Three different atoms in a one-dimensional trap

Atoms A, B and C of masses 1, 2 and 4 move on a continuous line, each in a harmonic trap with ħ = ω = 1. Pairs repel by gδ(x − x′), with g(AB) = 5, g(AC) = 3 and g(BC) = 1. E is the third level of odd parity of the internal motion, without the centre of mass's ½.

Bounds are rounded outwards (lower ones down, upper ones up). Gaps come from the printed numbers.

In mass-scaled coordinates this is a plane oscillator, where a pair of reduced mass μ makes a δ line of strength γ = g√μ: 5√(2/3) = 4.0825 for AB, 3√(4/5) = 2.6833 for AC and 1√(4/3) = 1.1547 for BC. Each ordering fills a wedge of angle φ, with cos²φ = (2/3) × (4/5)/1² = 8/15 (43.089°) for BAC, cos²φ = (2/3) × (4/3)/2² = 2/9 (61.874°) for ABC and cos²φ = (4/5) × (4/3)/4² = 1/15 (75.037°) for ACB. Free levels are 2, 2, 4, 4, 4, 4, 6, 6, …, and hard cores on all three pairs give 1 + 180°/43.089° in BAC, so 4 ≤ E ≤ 5.178.

Weinstein weakens each line by letting it act on only n Hermite modes. With G their free resolvent, each negative eigenvalue of 1/γ + G(ε) is a level lifted above ε. One mode for each line lifts this level by less than 0.01.

Rayleigh–Ritz with polynomials in each wedge's polar coordinates gives upper bounds. Gaps are relative to the shift from 4, about 0.458.
n | trial functions | lower | upper | gap | time
1 | hard cores | 4.00 | 5.18 | 258% | 80 ms
2 | 18 | 4.45 | 4.69 | 52% | 80 ms
4 | 60 | 4.45745 | 4.45765 | 0.044% | 0.098 s
8 | 126 | 4.457535 | 4.457547 | 0.0026% | 0.15 s
16 | 270 | 4.4575442 | 4.4575458 | 0.00035% | 0.42 s
32 | 432 | 4.45754552 | 4.45754580 | 6.1×10⁻⁵% | 1.1 s
So 4.45754552 ≤ E ≤ 4.45754580. Eight modes give 4.124 without AB (whose trial ⟨V⟩ is 0.115), 4.002 without AC (whose trial ⟨V⟩ is 0.280) and 4.169 without BC (whose trial ⟨V⟩ is 0.006).

The same methods enclose the other low levels of this symmetry.
level | free | bounds (lower at n = 8) | all cores hard
lowest | 2 | [2.668976, 2.668991] | 1 + 180°/75.037° ≈ 3.399 in ACB
second | 2 | [3.360989, 3.361047] | 1 + 180°/61.874° ≈ 3.909 in ABC
fourth | 4 | [4.600536, 4.600578] | 3 + 180°/75.037° ≈ 5.399 in ACB
fifth | 4 | [5.033589, 5.033591] | 1 + 360°/75.037° ≈ 5.798 in ACB
sixth | 4 | [5.29591, 5.29616] | 3 + 180°/61.874° ≈ 5.909 in ABC

Scaling all couplings:
g(AB), g(AC), g(BC) | lower at n = 16 | upper
0.5, 0.3, 0.1 | 4.0401721 | 4.0401722
2.5, 1.5, 0.5 | 4.2280920 | 4.2280927
10, 6, 2 | 4.7372696 | 4.7372711
50, 30, 10 | 5.0837899 | 5.0837901